Raising a lower bound with cutting planes, one fixed square at a time: the out-of-plane π and unpaired electrons of the triplet [N]=N[C]1CN1

The triplet C₂H₃N₃ (SMILES [N]=N[C]1CN1, with its heavy atoms numbered from the left). Bond lengths in Å: N1–N2 1.21; N2–C3 1.28. We keep 4 electrons in 4 localized ROHF/6-31G* orbitals of the triplet, and freeze the other 32. Filled in the mean field: 1 = π(N1–N2–C3). Half filled: 2 = p(N1) − p(C3), 3 = π*(N1–N2). Empty: 4 = π*(N1–N2–C3).

Let a_p and b_p remove an up and a down electron from orbital p, and E_pq = a_p†a_q + b_p†b_q. Then H = Σ h_pq E_pq + ½ Σ (pq|rs) (E_pq E_rs − δ_qr E_ps) is defined by these rounded integrals, with h_pq = h_qp and (pq|rs) = (qp|rs) = (rs|pq). Any others are set to zero. That can drop small repulsion integrals, apart from their mean field, which we add to h. With that and the rounding, this H is only a model of the active space. Energies are in millihartree.
h11 = −1786, h22 = −1507, h33 = −1606, h44 = −1173, h12 = −157, h13 = −4, h14 = 147, h23 = −2, h24 = −146, h34 = −2
(11|11) = 503, (11|22) = 386, (11|33) = 389, (11|44) = 464, (22|22) = 478, (22|33) = 474, (22|44) = 370, (33|33) = 586, (33|44) = 351, (44|44) = 488
(12|12) = 86, (13|13) = 9, (14|14) = 110, (23|23) = 22, (24|24) = 94, (34|34) = 9
(11|12) = −17, (11|14) = −91, (11|24) = 21, (22|12) = 78, (22|13) = 2, (22|14) = 8, (22|24) = 82, (22|34) = 2, (33|12) = 96, (33|13) = 3, (33|14) = −26, (33|24) = 113, (33|34) = 4, (44|12) = −46, (44|14) = −39, (44|24) = −27
(12|13) = 2, (12|24) = 77, (12|34) = 3, (13|23) = 8, (13|24) = 2, (13|34) = 2, (14|23) = 2, (14|24) = −36, (23|34) = 9, (24|34) = 3

E₀ is the lowest energy of this finite-basis H for 4 electrons with total spin 1. ⟨H⟩ is linear in the moments γ_pq = ⟨E_pq⟩ and Γ(pq|rs) = ⟨E_pq E_rs⟩ − δ_qr γ_ps, the spin-free one- and two-electron reduced density matrices (RDMs). As H is real, we can take the state to be real, with γ_pq = γ_qp and Γ(pq|rs) = Γ(rs|pq) = Γ(qp|sr). Minimizing ⟨H⟩ over all values of the moments that meet a chosen set of necessary conditions is a semidefinite program, and gives a lower bound (the variational 2-RDM method, or bootstrap).

Our operators are the excitations E_pq, the triplet excitations M_pq = √6 b_p†a_q, the singlet pairs S_pq = b_q a_p + b_p a_q, the triplet pairs T_pq = √6 a_q a_p, the hole pairs S† and T†, and c_p = √2 a_p and c†. The square roots only clear fractions. Averaging a state over all directions of its spin leaves γ and Γ unchanged, so we always do so, for trial states too. Then γ and Γ determine the averages of our operators' products, through ⟨a_p†a_q⟩ = γ_pq/2, ⟨a_p†b_r†b_s a_q⟩ = [2Γ(pq|rs) + Γ(ps|rq)]/6 and ⟨a_p†a_r†a_s a_q⟩ = [Γ(pq|rs) − Γ(ps|rq)]/6, and the same with a and b exchanged.

The N-representability conditions that we impose are:
- Sum rules, two for the number of electrons and one for the total spin: Σ γ_pp = 4, Σ_r Γ(pq|rr) = 3γ_pq and Σ Γ(pq|qp) = −4.
- The square O†O has ⟨O†O⟩ ≥ 0 for every real combination O of the operators in a chosen basis, so that their moment matrix ⟨A†B⟩ is positive semidefinite. It has a block for each type of operator, and the constant 1 counts as type E. Complete blocks give the P (S, T), Q (S†, T†) and G (E, M) conditions.

For a cubic operator O, the three-body terms cancel in the anticommutator {O†, O} = O†O + OO†, which we take as its square. So ⟨{O†, O}⟩ ≥ 0 is one more condition on the same moments (Erdahl). Cubic operators in the basis get blocks of their own, with entries ⟨{A†, B}⟩. The blocks Ec and Ma hold the products E_pq c_r (spin 1/2) and M_pq a_r (spin 3/2), and if complete they give the T2 condition. Sc and Ta hold S_pq c_r (spin 1/2) and T_pq a_r (spin 3/2), and give T1. Not all are independent, as S_pq c_r + S_qr c_p + S_rp c_q = 0.

This H is small enough to diagonalize, so we do that first. To make a trial state, we take the main kets of the exact lowest state, and optimize and round their amplitudes. This trial state, which we don't normalize, gives an upper bound. In its kets, pq creates the singlet pair a_p†b_q† + a_q†b_p†, pp creates a_p†b_p†, and a lone p creates a_p†.
ψ = 200|11 2 3⟩ + 33|12 3 4⟩ − 24|44 2 3⟩ + 17|11 3 4⟩ − 13|14 2 3⟩ − 8|44 1 3⟩ − 7|22 1 3⟩ + 2|23 1 4⟩
Its energy is U ≈ −4307.822, and its correlation energy, counted from its first ket, is 33. The orbitals hold 1.93, 0.99, 1.00 and 0.07 electrons, each rounded separately. By the gap we mean U minus the lower bound, and by a gain or loss a rise or fall of the lower bound. We also use E₀ to judge our progress and decide when to stop.

We start with every linear and quadratic operator in the basis. The bound is then −4311.83.

Instead of enlarging the basis, we now add cutting planes: single conditions ⟨{O†, O}⟩ ≥ 0, in which O has up to 5 terms with fixed coefficients. The most violated cut on a few operators is the lowest eigenvector of their moment matrix at the minimizer. We also try 1 − θ times that matrix plus θ times the trial state's, which favours an O that nearly annihilates ψ. The eigenvectors are scaled and rounded to integers.

If the square averages to −v at the minimizer and to s in ψ, then moving the minimizer a fraction v/(v + s) of the way to ψ satisfies the cut. So its gain has the ceiling gap × v/(v + s). At each step we search the cubic operators for small sets that give a violated cut, and shortlist up to ten by cheap estimates that use ψ. We make their cuts for θ = 0, 0.5, 0.8 and 0.95, and discard any that the minimizer satisfies. We try the rest by solving again, and keep the best. Those that we show or work through are picked afterwards: the winner, and a random sample that favours cuts from the same set. Choices are made before rounding, and ties or very near ties are broken arbitrarily. Gains, losses and computed bounds follow from the rounded gaps, so a very small gain or loss shows as zero. Moments, matrix entries, weights and other diagnostics are each rounded from unrounded values, so they can disagree in the last digits, or show as zero when small. Numbers are computed in floating point unless they are called proved. Proved bounds are rounded outwards, and the windows between them come from the printed numbers, as do percentages. By the minimizer we mean the optimal moments, taken near their analytic centre if they aren't unique.

The dual solution is a certificate: it writes ⟨H⟩ as the bound plus nonnegative terms, such as weighted squares. A term's slack is its value in ψ, so the slacks add up to the gap and show where the bound, or ψ, falls short. In a tight certificate, an operator's square can therefore have a large weight only if the operator nearly annihilates ψ. A certificate's split into squares isn't unique, so squares that we quote in different places can come from different splits.

Step 1. The gap is 4.01. We try 17 cuts, and show 8.
Terms with most slack, taking at most one from each block: the square of M14 + 0.17 M12 − 0.15 M22 − 0.13 M41 + … with weight 106 has 1.3; the square of S23† + 0.43 S13† + 0.17 S14† − 0.07 S34† + … with weight 37 has 0.7.
The minimizer has Γ(13|31) = −0.992 (−0.975 in ψ; coefficient 9 in ⟨H⟩, counting every term with this moment) and Γ(11|44) = 0.032 (0.053 in ψ). For A = S13c4 and B = S44c3,
⟨{A†, A}⟩ = 4 − 2γ11 − 2γ33 − 2γ44 + 2Γ(11|33) + Γ(11|44) + 2Γ(13|31) + Γ(33|44) = −0.0299
⟨{A†, B}⟩ = 2γ14 − 2Γ(13|34) − 2Γ(14|33) − 2Γ(14|44) = 0.1848, ⟨{B†, B}⟩ = 8 − 4γ33 − 8γ44 + 4Γ(33|44) + 4Γ(44|44) = 3.91
In ψ, these entries are 0.02957; 0.238, 3.83.
θ | O | ⟨{O†, O}⟩ | in ψ | ceiling | gain
0 | 15A − B | −8.4 | 3.3 | 2.88 | 0.51
0.5 | 14A − B | −7.1 | 3.0 | 2.82 | 0.49
0.95 | 13A − B | −5.9 | 2.6 | 2.78 | 0.48
0.5 | 2 E43c4 + E22c3 + E23c2 − E33c3 + E44c3 | −0.40 | 0.042 | 3.6 | 0.84
0.5 | E31c4 − E34c1 | −0.17 | 0.074 | 2.79 | 0.79
0 | 8 M11a2 − 6 M42a4 + M12a4 − M41a2 | −7.8 | 1.1 | 3.5 | 1.31
0 | 14 S13c4 + S11c3 | −7.2 | 3.1 | 2.80 | 0.50
0.5 | S13c4 − S34c1 | −0.17 | 0.074 | 2.79 | 0.78
We keep the square of 8 M11a2 − 6 M42a4 + M12a4 − M41a2. To see why M42a4 and M41a2 go together, note that M42a4|12 3 4⟩ = −M41a2|11 2 3⟩ and M42a4|14 2 3⟩ = −M41a2|11 2 3⟩. In ψ, |12 3 4⟩, |14 2 3⟩ and |11 2 3⟩ have amplitudes 33, −13 and 200, so they cancel in M42a4 + 0.1 M41a2. Its square averages to 0.039 in ψ, against 0.074 for M42a4 alone.

Step 2. The gap is 2.698. We try 24 cuts, and show 4.
Slack in each block or other part of the certificate, leaving out any that rounds to zero: E 0.65, M 0.85, S 0.43, S† 0.45, cuts 0.32.
Terms with most slack: the square of M14 + 0.19 M12 − 0.13 M22 − 0.13 M41 + … with weight 92 has 0.9; the square of E12 + 0.87 E24 − 0.84 E11 + 1.73 + … with weight 83 has 0.6.
The minimizer has γ44 = 0.079 (0.073 in ψ) and γ22 = 0.998 (0.993 in ψ). For A = S12c4, B = S11c2 and C = S44c2,
⟨{A†, A}⟩ = 4 − 2γ11 − 2γ22 − 2γ44 + 2Γ(11|22) + Γ(11|44) + 2Γ(12|21) + Γ(22|44) = 0.100
⟨{A†, B}⟩ = 2γ14 − 2Γ(11|14) + 2Γ(12|24) = −0.526, ⟨{B†, B}⟩ = 8 − 8γ11 − 4γ22 + 4Γ(11|11) + 4Γ(11|22) = 3.84
⟨{A†, C}⟩ = 2γ14 − 2Γ(12|24) − 2Γ(14|22) − 2Γ(14|44) = 0.528, ⟨{B†, C}⟩ = 4Γ(14|14) = −1.03, ⟨{C†, C}⟩ = 8 − 4γ22 − 8γ44 + 4Γ(22|44) + 4Γ(44|44) = 3.82
In ψ, these entries are 0.12237; −0.53745, 3.818; 0.5374, −0.903, 3.818.
θ | O | ⟨{O†, O}⟩ | in ψ | ceiling | gain
0 | 9A + B − C | −1.2 | 0.01 | 2.68 | 0.275
0.95 | 26A + 3B − 3C | −9.3 | 0.02 | 2.69 | 0.273
0.8 | 16 S12c4 − 16 S24c1 − 9 S22c1 − 4 S44c2 + 3 S11c2 | −21 | 0.2 | 2.67 | 0.321
0 | 13 S34c1 + 12 S23c1 + 3 S34c2 + S44c3 | −9.3 | 1.8 | 2.26 | 0.196
We keep the square of 16 S12c4 − 16 S24c1 − 9 S22c1 − 4 S44c2 + 3 S11c2. Note that S12c4|12 3 4⟩ = −S11c2|11 2 3⟩ and S12c4|14 2 3⟩ = −0.5 S11c2|11 2 3⟩. In ψ, |12 3 4⟩, |14 2 3⟩ and |11 2 3⟩ have amplitudes 33, −13 and 200, so they cancel in S12c4 + 0.13 S11c2. Its square averages to 0.047 in ψ, against 0.12 for S12c4 alone.

Step 3. The gap is 2.377. We try 22 cuts, and show 7.
The minimizer has Γ(11|33) = 1.901 (1.934 in ψ) and γ12 = 0.074 (0.058 in ψ; coefficient −314 in ⟨H⟩). For A = S13c4, B = S23c4 and C = S13c2,
⟨{A†, A}⟩ = 4 − 2γ11 − 2γ33 − 2γ44 + 2Γ(11|33) + Γ(11|44) + 2Γ(13|31) + Γ(33|44) = 0.0015
⟨{A†, B}⟩ = −2γ12 + 2Γ(12|33) + Γ(12|44) + 2Γ(13|32) = −0.0003, ⟨{B†, B}⟩ = 4 − 2γ22 − 2γ33 − 2γ44 + 2Γ(22|33) + Γ(22|44) + 2Γ(23|32) + Γ(33|44) = 0.013
⟨{A†, C}⟩ = −2γ24 + Γ(11|24) + Γ(24|33) = −0.096, ⟨{B†, C}⟩ = γ14 + Γ(12|24) − Γ(13|34) − Γ(14|33) = −0.154, ⟨{C†, C}⟩ = 4 − 2γ11 − 2γ22 − 2γ33 + Γ(11|22) + 2Γ(11|33) + 2Γ(13|31) + Γ(22|33) = 0.933
In ψ, these entries are 0.0296; 0.003, 0.046; −0.08, −0.153, 0.98.
θ | O | ⟨{O†, O}⟩ | in ψ | ceiling | gain
0 | 4A + 4B + C | −0.84 | 0.42 | 1.58 | 0.271
0.95 | 9 E34c1 − 4 E31c4 + E31c1 − E34c4 | −4.8 | 0.25 | 2.26 | 0.224
0.5 | 12 S34c1 − 10 S13c4 − S11c3 + S44c3 | −13 | 0.9 | 2.22 | 0.279
0.8 | 4 S13c4 + 4 S23c4 + S13c2 − S23c1 | −1.0 | 0.38 | 1.72 | 0.320
0.8 | 8 S23c4 − 7 S23c1 + 6 S13c4 + 2 S13c2 − S34c2 | −5.6 | 1.5 | 1.87 | 0.441
0.5 | 6 S34c1 + 5 S23c1 − 5 S23c4 − S13c2 + S34c2 | −3.1 | 0.59 | 2.00 | 0.490
0.8 | 6 S34c1 + 4 S23c1 − 2 S23c4 + S34c2 | −1.7 | 0.45 | 1.88 | 0.288
We keep the square of 6 S34c1 + 5 S23c1 − 5 S23c4 − S13c2 + S34c2. Note that S23c4|12 3 4⟩ = −S13c2|11 2 3⟩ and S23c4|23 1 4⟩ = 2 S13c2|11 2 3⟩. In ψ, |12 3 4⟩, |23 1 4⟩ and |11 2 3⟩ have amplitudes 33, 2 and 200, so they cancel in S23c4 + 0.14 S13c2. Its square averages to 0.023 in ψ, against 0.046 for S23c4 alone.

Step 4. The gap is 1.887. We try 15 cuts, and show 8.
Terms with most slack: the square of M14 + 0.19 M12 − 0.14 M22 − 0.12 M41 + … with weight 111 has 0.69; the square of E11 + 0.97 E44 − 0.69 E12 − 2.19 + … with weight 125 has 0.29.
The minimizer has Γ(11|33) = 1.914 (1.934 in ψ). For A = S13c4, B = S11c3 and C = S44c3,
⟨{A†, A}⟩ = 4 − 2γ11 − 2γ33 − 2γ44 + 2Γ(11|33) + Γ(11|44) + 2Γ(13|31) + Γ(33|44) = 0.001
⟨{A†, B}⟩ = 2γ14 − 2Γ(11|14) + 2Γ(13|34) = −0.2363, ⟨{B†, B}⟩ = 8 − 8γ11 − 4γ33 + 4Γ(11|11) + 4Γ(11|33) = 3.83
⟨{A†, C}⟩ = 2γ14 − 2Γ(13|34) − 2Γ(14|33) − 2Γ(14|44) = 0.2354, ⟨{B†, C}⟩ = 4Γ(14|14) = −0.99, ⟨{C†, C}⟩ = 8 − 4γ33 − 8γ44 + 4Γ(33|44) + 4Γ(44|44) = 3.89
In ψ, these entries are 0.0296; −0.232, 3.85; 0.24, −0.90, 3.83.
θ | O | ⟨{O†, O}⟩ | in ψ | ceiling | gain
0 | 17A + B − C | −6.0 | 2.0 | 1.42 | 0.196
0.5 | 18A + B − C | −7.0 | 2.1 | 1.45 | 0.204
0.95 | 5 E13c1 + 4 E11c3 + 3 E23c2 − 3 E33c3 + E44c3 | −1.1 | 0.44 | 1.35 | 0.210
0.8 | 6 E31c4 − 6 E34c1 − E31c1 + E34c4 | −2.5 | 0.27 | 1.70 | 0.074
0.95 | 9 E31c4 − E31c1 + E34c4 | −1.8 | 0.53 | 1.46 | 0.196
0.5 | 7 E31c4 + E34c4 | −0.75 | 0.74 | 0.95 | 0.112
0.8 | 14 S13c4 + S11c3 − S12c3 | −4.4 | 1.8 | 1.34 | 0.215
0 | 11 S13c4 − 9 S34c1 + 6 S23c1 + S11c3 − S44c3 | −10 | 2.4 | 1.52 | 0.162
We keep the square of 14 S13c4 + S11c3 − S12c3. Note that S13c4|12 3 4⟩ = −0.5 S11c3|11 2 3⟩ and S13c4|14 2 3⟩ = −0.5 S11c3|11 2 3⟩. In ψ, |12 3 4⟩, |14 2 3⟩ and |11 2 3⟩ have amplitudes 33, −13 and 200, so they cancel in S13c4 + 0.05 S11c3. Its square averages to 0.016 in ψ, against 0.030 for S13c4 alone.

Step 5. The gap is 1.672. We try 18 cuts, and show 6.
The minimizer has Γ(23|34) = 0.103 (0.088 in ψ; coefficient 18 in ⟨H⟩) and Γ(11|33) = 1.921 (1.934 in ψ). For A = S34c1, B = S23c1 and C = S11c3,
⟨{A†, A}⟩ = 4 − 2γ11 − 2γ33 − 2γ44 + Γ(11|33) + Γ(11|44) + 2Γ(33|44) + 2Γ(34|43) = 0.00175
⟨{A†, B}⟩ = −2γ24 + Γ(11|24) + 2Γ(23|34) + 2Γ(24|33) = 0.0223, ⟨{B†, B}⟩ = 4 − 2γ11 − 2γ22 − 2γ33 + Γ(11|22) + Γ(11|33) + 2Γ(22|33) + 2Γ(23|32) = 0.017
⟨{A†, C}⟩ = 2γ14 − 2Γ(11|14) − 2Γ(13|34) − 2Γ(14|33) = 0.172, ⟨{B†, C}⟩ = 2γ12 − 2Γ(11|12) − 2Γ(12|33) − 2Γ(13|32) = −0.086, ⟨{C†, C}⟩ = 8 − 8γ11 − 4γ33 + 4Γ(11|11) + 4Γ(11|33) = 3.84
In ψ, these entries are 0.01324; −0.0003, 0.0422; 0.1645, −0.08, 3.845.
θ | O | ⟨{O†, O}⟩ | in ψ | ceiling | gain
0 | 13A − 9B − C | −5.7 | 3.9 | 0.99 | 0.097
0.5 | 15A − 6B − C | −5.4 | 2.5 | 1.14 | 0.059
0.8 | 17A − 4B − C | −5.0 | 2.2 | 1.16 | 0.034
0.95 | 19A − 2B − C | −4.0 | 2.2 | 1.08 | 0.015
0 | 7 E34c1 − 3 E32c1 + E31c1 | −1.2 | 0.61 | 1.11 | 0.063
0 | 6 S23c1 − 5 S34c1 + S34c2 | −1.1 | 1.3 | 0.77 | 0.079
We keep the square of 13 S34c1 − 9 S23c1 − S11c3. Note that S34c1|14 2 3⟩ = −0.5 S11c3|11 2 3⟩ and S34c1|23 1 4⟩ = 0.5 S11c3|11 2 3⟩. In ψ, |14 2 3⟩, |23 1 4⟩ and |11 2 3⟩ have amplitudes −13, 2 and 200, so they cancel in S34c1 − 0.037 S11c3. Its square averages to 0.0063 in ψ, against 0.013 for S34c1 alone.

Step 6. The gap is 1.575. We try 15 cuts, and show 7.
Slack by part: E 0.31, M 0.58, S 0.17, S† 0.12, cuts 0.40.
The minimizer has Γ(23|32) = −0.986 (−0.972 in ψ; coefficient 22 in ⟨H⟩). For A = S23c1, B = S23c4, C = S13c2 and D = S34c2,
⟨{A†, A}⟩ = 4 − 2γ11 − 2γ22 − 2γ33 + Γ(11|22) + Γ(11|33) + 2Γ(22|33) + 2Γ(23|32) = 0.008
⟨{A†, B}⟩ = −2γ14 + Γ(14|22) + Γ(14|33) = 0.003, ⟨{B†, B}⟩ = 4 − 2γ22 − 2γ33 − 2γ44 + 2Γ(22|33) + Γ(22|44) + 2Γ(23|32) + Γ(33|44) = 0.011
⟨{A†, C}⟩ = −2 + γ11 + γ22 + γ33 − Γ(11|33) + Γ(12|21) − Γ(13|31) − Γ(22|33) − Γ(23|32) = 0.046, ⟨{B†, C}⟩ = γ14 + Γ(12|24) − Γ(13|34) − Γ(14|33) = −0.147, ⟨{C†, C}⟩ = 4 − 2γ11 − 2γ22 − 2γ33 + Γ(11|22) + 2Γ(11|33) + 2Γ(13|31) + Γ(22|33) = 0.97
⟨{A†, D}⟩ = γ14 + Γ(12|24) − Γ(13|34) − Γ(14|33) = −0.147, ⟨{B†, D}⟩ = −2 + γ22 + γ33 + γ44 − Γ(22|33) − Γ(23|32) + Γ(24|42) − Γ(33|44) − Γ(34|43) = 0.03, ⟨{C†, D}⟩ = −2γ14 + 2Γ(13|34) + Γ(14|22) + 2Γ(14|33) = −0.21, ⟨{D†, D}⟩ = 4 − 2γ22 − 2γ33 − 2γ44 + Γ(22|33) + Γ(22|44) + 2Γ(33|44) + 2Γ(34|43) = 0.98
In ψ, these entries are 0.042; 0.003, 0.046; 0.030, −0.153, 0.98; −0.153, 0.02, −0.19, 0.97.
θ | O | ⟨{O†, O}⟩ | in ψ | ceiling | gain
0 | 6A − 5B − C + D | −1.3 | 0.89 | 0.93 | 0.057
0.8 | 7A − 5B − C + D | −1.6 | 1.0 | 0.97 | 0.060
0.8 | 5 E13c1 + 4 E11c3 + 3 E23c2 − 3 E33c3 + E44c3 | −0.34 | 0.44 | 0.69 | 0.047
0.5 | 6 S23c4 + S13c2 | −0.39 | 0.81 | 0.51 | 0.026
0.95 | 4 S22c3 + 2 S23c1 − 2 S23c4 − S24c3 | −0.21 | 0.22 | 0.77 | 0.006
0.8 | 6 S23c1 − S24c3 | −0.41 | 0.78 | 0.54 | 0.028
0 | 6 S23c1 + S34c2 | −0.51 | 0.65 | 0.69 | 0.039
We keep the square of 7 S23c1 − 5 S23c4 − S13c2 + S34c2.

Step 7. The gap is 1.515. We try 16 cuts, and show 5.
The minimizer has γ22 = 0.997 (0.993 in ψ) and Γ(22|33) = 0.989 (0.993 in ψ). For A = S33c2 and B = S33c4,
⟨{A†, A}⟩ = 8 − 4γ22 − 8γ33 + 4Γ(22|33) + 4Γ(33|33) = −0.00156
⟨{A†, B}⟩ = −4γ24 + 4Γ(24|33) = −0.0095, ⟨{B†, B}⟩ = 8 − 8γ33 − 4γ44 + 4Γ(33|33) + 4Γ(33|44) = 0.037
In ψ, these entries are 0; 0, 0.
θ | O | ⟨{O†, O}⟩ | in ψ | ceiling | gain
0 | 4A + B | −0.064 | 0 | 1.52 | 0.015
0.5 | 7 E34c1 − 5 E31c4 + E31c1 − E34c4 | −0.84 | 0.24 | 1.18 | 0.036
0 | 12 M42a4 − M12a4 + M22a4 + M41a2 | −0.79 | 0.13 | 1.30 | 0.039
0.8 | 8 S23c1 − 5 S22c1 − 5 S23c4 − S13c2 + S34c2 | −1.4 | 1.5 | 0.73 | 0.020
0.95 | 18 S33c2 − S22c1 | −0.75 | 0.011 | 1.49 | 0.006
We keep the square of 12 M42a4 − M12a4 + M22a4 + M41a2.

Step 8. The gap is 1.476. We try 20 cuts, and show 4.
The minimizer has γ33 = 0.996 (1.000 in ψ) and Γ(13|34) = −0.124 (−0.112 in ψ; coefficient 4 in ⟨H⟩). For A = E31c4, B = E31c1 and C = E34c4,
⟨{A†, A}⟩ = 2γ33 + Γ(11|44) + 2Γ(13|31) − Γ(33|44) = 0.0246
⟨{A†, B}⟩ = Γ(11|14) − Γ(13|34) − Γ(14|33) = 0.128, ⟨{B†, B}⟩ = γ33 + Γ(11|11) − Γ(11|33) = 0.97
⟨{A†, C}⟩ = Γ(13|34) + Γ(14|44) = −0.131, ⟨{B†, C}⟩ = Γ(14|14) = −0.24, ⟨{C†, C}⟩ = γ33 − Γ(33|44) + Γ(44|44) = 0.96
In ψ, these entries are 0.02957; 0.116, 0.96; −0.119, −0.226, 0.957.
θ | O | ⟨{O†, O}⟩ | in ψ | ceiling | gain
0 | 9A − B + C | −0.26 | 0.53 | 0.49 | 0.018
0.95 | 4 E43c3 − E23c3 | −0.027 | 0 | 1.48 | 0.007
0.5 | 10 E31c4 + 7 E32c4 + 2 E31c2 − E31c1 | −1.8 | 0.79 | 1.03 | 0.008
0.8 | 4 S22c3 − 4 S33c4 + 2 S23c1 − S23c4 + S34c2 | −0.20 | 0.22 | 0.70 | 0.001
We keep the square of 9 E31c4 − E31c1 + E34c4. Since E31c4 takes an electron from the nearly empty π*(N1–N2–C3), and its adjoint puts an electron into the nearly full π(N1–N2–C3), both nearly annihilate ψ, and its square averages to only 0.030 there.

Step 9. The gap is 1.458. We try 12 cuts, and show 5.
The minimizer has Γ(11|33) = 1.926 (1.934 in ψ). For A = S33c1 and B = S33c2,
⟨{A†, A}⟩ = 8 − 4γ11 − 8γ33 + 4Γ(11|33) + 4Γ(33|33) = −0.0036
⟨{A†, B}⟩ = −4γ12 + 4Γ(12|33) = −0.00207, ⟨{B†, B}⟩ = 8 − 4γ22 − 8γ33 + 4Γ(22|33) + 4Γ(33|33) = 0.0012
In ψ, these entries are 0; 0, 0.
θ | O | ⟨{O†, O}⟩ | in ψ | ceiling | gain
0 | 2A + B | −0.021 | 0 | 1.46 | 0.005
0 | 7 E13c1 + 5 E23c2 − 5 E33c3 + 4 E11c3 + 4 E22c3 | −0.35 | 0.67 | 0.50 | 0.017
0 | 40 M11a2 − 12 M11a4 + 3 M21a2 − 3 M41a2 + 2 M12a4 | −7.4 | 2.0 | 1.15 | 0.006
0 | 7 S23c1 + 4 S14c3 − 4 S22c1 + 3 S13c4 − S24c3 | −1.0 | 1.5 | 0.58 | 0.015
0.5 | 5 S22c3 − 4 S33c4 − 2 S23c4 + S34c2 | −0.52 | 0.43 | 0.80 | 0.008
We keep the square of 7 E13c1 + 5 E23c2 − 5 E33c3 + 4 E11c3 + 4 E22c3.

Step 10. The gap is 1.441. We try 19 cuts, and show 8.
The minimizer has γ22 = 0.998 (0.993 in ψ) and Γ(22|33) = 0.988 (0.993 in ψ). For A = S33c2 and B = S22c1,
⟨{A†, A}⟩ = 8 − 4γ22 − 8γ33 + 4Γ(22|33) + 4Γ(33|33) = −0.00068
⟨{A†, B}⟩ = −4Γ(13|23) = 0.0111, ⟨{B†, B}⟩ = 8 − 4γ11 − 8γ22 + 4Γ(11|22) + 4Γ(22|22) = 0.052
In ψ, these entries are 0; 0, 0.011.
θ | O | ⟨{O†, O}⟩ | in ψ | ceiling | gain
0 | 4A − B | −0.048 | 0.011 | 1.17 | 0.006
0.5 | 5A − B | −0.076 | 0.011 | 1.26 | 0.008
0.8 | 7A − B | −0.14 | 0.011 | 1.34 | 0.010
0.95 | 16A − B | −0.48 | 0.011 | 1.41 | 0.005
0.5 | 11 E24c1 + 2 E21c1 − 2 E24c4 + E22c1 − E23c1 | −0.43 | 0.50 | 0.67 | 0.028
0.5 | 11 E24c1 + 2 E21c1 − 2 E24c4 + E22c1 | −0.30 | 0.45 | 0.58 | 0.014
0.5 | 5 S33c2 − S22c1 + S33c4 | −0.13 | 0.011 | 1.33 | 0.024
0.8 | 4 S33c2 + S33c4 | −0.048 | 0 | 1.44 | 0.009
We keep the square of 11 E24c1 + 2 E21c1 − 2 E24c4 + E22c1 − E23c1. Since E24c1 takes an electron from the nearly empty π*(N1–N2–C3), and its adjoint puts an electron into the nearly full π(N1–N2–C3), both nearly annihilate ψ, and its square averages to only 0.11 there.

Step 11. The gap is 1.413. We try 13 cuts, and show 3.
The minimizer has Γ(24|33) = −0.103 (−0.096 in ψ; coefficient 226 in ⟨H⟩) and Γ(33|44) = 0.0752 (0.0730 in ψ). For A = E43c3 and B = E23c3,
⟨{A†, A}⟩ = γ44 + Γ(33|33) − Γ(33|44) = −0.00062
⟨{A†, B}⟩ = γ24 − Γ(24|33) = 0.0025, ⟨{B†, B}⟩ = γ22 − Γ(22|33) + Γ(33|33) = 0.008
In ψ, these entries are 0; 0, 0.
θ | O | ⟨{O†, O}⟩ | in ψ | ceiling | gain
0 | 3A − B | −0.013 | 0 | 1.41 | 0.003
0.8 | 16 E31c4 + 9 E32c4 + 3 E31c2 − 2 E31c1 | −3.4 | 1.7 | 0.94 | 0.006
0 | 3 S22c3 + 2 S23c1 − 2 S23c4 − 2 S33c4 + S34c2 | −0.36 | 0.27 | 0.81 | 0.010
We keep the square of 3 S22c3 + 2 S23c1 − 2 S23c4 − 2 S33c4 + S34c2.

Steps 12 to 19, showing only what we keep:
step | gap | θ | O | ⟨{O†, O}⟩ | in ψ | ceiling | gain
12 | 1.403 | 0.95 | 31 S24c1 − 3 S11c2 + 3 S44c2 | −5.5 | 0.02 | 1.40 | 0.121
13 | 1.282 | 0 | 6 E34c1 − 5 E31c4 − 2 E32c1 + E31c1 − E34c4 | −0.71 | 0.37 | 0.84 | 0.037
14 | 1.245 | 0.8 | 22 S44c1 + 9 S12c4 + 2 S11c2 | −3.4 | 0.07 | 1.22 | 0.107
15 | 1.138 | 0.5 | 15 S33c1 + 12 S33c2 − 5 S22c1 + 5 S23c1 − S24c3 | −4.2 | 0.88 | 0.94 | 0.014
16 | 1.124 | 0.95 | 17 S13c4 + 9 S23c4 + 3 S13c2 + S11c3 | −3.7 | 1.7 | 0.77 | 0.012
17 | 1.112 | 0 | 7 S44c1 + 5 S12c4 + 4 S22c1 + S11c2 | −0.36 | 0.060 | 0.95 | 0.047
18 | 1.065 | 0.95 | 39 S13c4 − 36 S34c1 − 12 S23c4 − 4 S44c3 + 3 S11c3 | −39 | 6.3 | 0.92 | 0.068
19 | 0.997 | 0.8 | 7 S14c3 + 7 S22c3 − 4 S34c1 − 2 S22c1 − S24c3 | −0.57 | 0.30 | 0.65 | 0.012

With 19 cuts, the bound is −4308.807 and the gap is 0.985. We stop here to keep the program small. These are the cuts' weights in the final certificate, and what each is now worth:
step | gain when added | weight now | loss if removed now
1 | 1.31 | 0 | 0.000
2 | 0.321 | 0.039 | 0.197
3 | 0.490 | 0.14 | 0.199
4 | 0.215 | 0 | 0.000
5 | 0.097 | 0 | 0.000
6 | 0.060 | 0.12 | 0.081
7 | 0.039 | 0.20 | 0.224
8 | 0.018 | 0 | 0.000
9 | 0.017 | 0 | 0.000
10 | 0.028 | 0 | 0.000
11 | 0.010 | 0 | 0.000
12 | 0.121 | 0.042 | 0.193
13 | 0.037 | 0 | 0.000
14 | 0.107 | 0.065 | 0.129
15 | 0.014 | 0.011 | 0.052
16 | 0.012 | 0.022 | 0.101
17 | 0.047 | 0.20 | 0.034
18 | 0.068 | 0.0026 | 0.074
19 | 0.012 | 0.032 | 0.012
Putting the cuts' terms into the basis instead (41 more operators), so that the solver can choose the coefficients, leaves a gap of 0.516.

For comparison, we can always take the most violated cut that we find, with θ = 0. To offset the factors √6, we divide the violations in blocks Ma and Ta by 1.5 before comparing them. That gives these cuts and gaps: E31c4 − E34c1 → 3.22; 5 E32c1 − 4 E31c4 + 4 E34c1 + E34c2 − E34c4 → 2.677; 7 S13c4 + 7 S23c1 − 7 S34c1 + S11c3 → 2.449; 2 S34c1 − S14c3 → 2.429; 3 S23c1 + 2 S22c3 − S23c4 + S34c2 → 2.284; 14 S13c4 − 8 S14c3 − 2 S12c3 + S11c3 − S44c3 → 2.246; 12 S12c4 − 11 S24c1 − 7 S22c1 − 3 S44c2 + 2 S11c2 → 1.932; 4 S23c1 − 4 S23c4 − 3 S22c3 − S13c2 → 1.849; 7 E34c1 − 5 E31c4 + E31c1 − E34c4 → 1.669; 6 S23c1 + 6 S34c1 − 5 S23c4 − S13c2 + S34c2 → 1.460. After as many cuts, the search above had 1.413.

Completing every cubic block would leave a gap of 0.038.

The sum-of-squares certificate for the conditions that we chose, rounded to rational numbers and verified in exact arithmetic, proves E₀ ≥ −4308.808.

With the trial state, we have proved −4308.808 ≤ E₀ ≤ −4307.821, a window of 0.987, or 3.0% of ψ's correlation energy. Our earlier diagonalization gave E₀ ≈ −4307.859, so the lower bound is off by 0.949 and the upper by 0.038.